Stretching zero-point energy of 1-bromopropyne

Consider the 6 bonds of 1-bromopropyne (SMILES CC#CBr), leaving out all other motion: 1 is C–Br (1.801 Å, a = 1.67 Å⁻¹); 2 is C–C (1.213 Å, a = 1.89 Å⁻¹); 3 is C–C (1.459 Å, a = 1.78 Å⁻¹); 4, 5 and 6 are C–H (1.103 Å, a = 1.95 Å⁻¹). With Δrᵢ a bond's extension and aᵢ its Morse parameter, let xᵢ = aᵢΔrᵢ ∈ ℝ, pᵢ = −i∂/∂xᵢ and yᵢ = 1 − exp(−xᵢ). Wilson's kinetic matrix and B3LYP/def2-SVP force constants, rounded and without couplings under 0.4%, give symmetric matrices g and f. In cm⁻¹, H = p·gp + y·fy, with

p·gp = 4.514p₁² + 10.04p₂² + 8.902p₃² + 68.95(p₄² + p₅² + p₆²) − 8.868p₁p₂ − 9.452p₂p₃ − 3.523(p₃p₄ + p₃p₅ + p₃p₆) − 3.251(p₄p₅ + p₄p₆ + p₅p₆),
y·fy = 39340y₁² + 118800y₂² + 44450y₃² + 34660(y₄² + y₅² + y₆²) + 3896y₁y₂ + 1760y₂y₃ + 1929(y₃y₄ + y₃y₅ + y₃y₆) + 414.3(y₄y₅ + y₄y₆ + y₅y₆).

Bound its lowest eigenvalue E. All claims are about this model, not about experiment.

Bounds, including any figure marked "at least", are rounded outwards (lower ones down, upper ones up); within lower bounds, ε and d·η/2 are rounded up. The percentages below come from the printed numbers.

Uncoupled, each bond would be a Morse oscillator with energy √(gᵢᵢfᵢᵢ) − gᵢᵢ/4, in all 420.275 + 1089.622 + 626.817 + 3·1528.663 = 6722.703. Since |2gᵢⱼpᵢpⱼ| ≤ ε(gᵢᵢpᵢ² + gⱼⱼpⱼ²) for ε = |gᵢⱼ|/√(gᵢᵢgⱼⱼ), and likewise for f, paying for the cross terms leaves the shares (0.341, −0.159, 0.284, 0.88, 0.88, 0.88) of the gᵢᵢ and (0.971, 0.958, 0.912, 0.963, 0.963, 0.963) of the fᵢᵢ. With a share that is negative, this way of separating the bonds gives no useful bound.

Completing a square with any vector field F(x) gives p·gp ≥ div F − F·g⁻¹F. Take F = N(y − η) for a matrix N with diagonal d, so that div F = Σdᵢ(1 − yᵢ), and put η = f⁻¹d/2. What remains is a quadratic form, and

E ≥ tr N − d·η/2 whenever f − Nᵀg⁻¹N ⪰ 0.

For N = diag(123.1, 413.3, 267.2, 1465.2, 1465.2, 1465.2) that matrix has the pivots 31300, 58100, 21400, 2690, 2020, 0.621, and E ≥ 5199.2 − 46.47. The choice N = √(gf) makes the matrix vanish. Its trace is half the sum of the harmonic frequencies 491.4, 1119.5, 2332.7, 3033.5, 3118.7, 3118.7, which before their rounding is at least 6607.19. It has d = (347.60, 1043.87, 580.92, 1544.94, 1544.94, 1544.94) and η = (0.00421, 0.00429, 0.00503, 0.0219, 0.0219, 0.0219), whose unrounded values give d·η/2 ≤ 55.15.

From above, take the product of exp(−bᵢ(1 − mᵢ)xᵢ + bᵢyᵢ), with b = (93.35, 108.8, 70.66, 22.42, 22.42, 22.42) and means ⟨y⟩ = m = (0.00513, 0.00447, 0.00556, 0.0219, 0.0219, 0.0219). Its energy is 3334.11 (kinetic) + 3334.06 (variances) + 56.09 (m·fm). Ritz's method multiplies it by polynomials in y. Each distance below is to the best opposite bound, 6552.04 or 6552.68, relative to the anharmonic correction 55.15.

method | bound | distance | time
N diagonal | ≥ 5152.73 | 2540% | 20 ms
N on bonds that meet (22 entries) | ≥ 6467.7 | 154% | 30 ms
N full (36 entries) | ≥ 6552.04 | 1.2% | 20 ms
degree 0 (1 function) | ≤ 6724.3 | 312% | 50 ms
degree 2 (28 functions) | ≤ 6580.2 | 51% | 50 ms
degree 4 (210 functions) | ≤ 6558.1 | 11% | 90 ms
degree 6 (924 functions) | ≤ 6553.7 | 3.0% | 100 ms
degree 8 (3003 functions) | ≤ 6552.68 | 1.2% | 200 ms

So 6552.04 ≤ E ≤ 6552.68 for 1-bromopropyne, and the uncoupled value is too high by at least 170.

Forcing some entries of N to zero, and maximizing its trace again, shows what the 5 kinds of pair with the largest |NᵢⱼNⱼᵢ| are worth; the loss is the fall in the lower bound. Couplings are relative to the geometric mean of the diagonal, and the correlation of the y's is the Ritz state's.

pairs | bonds | in g | in f | correlation | loss
(2,3) | C–C, C–C | −0.500 | 0.012 | −0.280 | 420
(1,2) | C–Br, C–C | −0.659 | 0.028 | −0.377 | 510
(1,3) | C–Br, C–C | 0 | 0 | −0.110 | 81
(4,5) (4,6) (5,6) | C–H, C–H | −0.024 | 0.006 | −0.014 | 82
(3,4) (3,5) (3,6) | C–C, C–H | −0.071 | 0.025 | −0.045 | 48

For other masses, recalculate the full N, and the Ritz value at degree 8 with b and m adapted to the new g. A deuteron on bond 4 makes g₄₄ = 37.17 and 6147.31 ≤ E ≤ 6147.96.

Gaps and ratios use the printed bounds unless stated. Intermediate decimals and uncertified values are each rounded from full precision. The final lower bound is that of the full N, kept to eight decimals.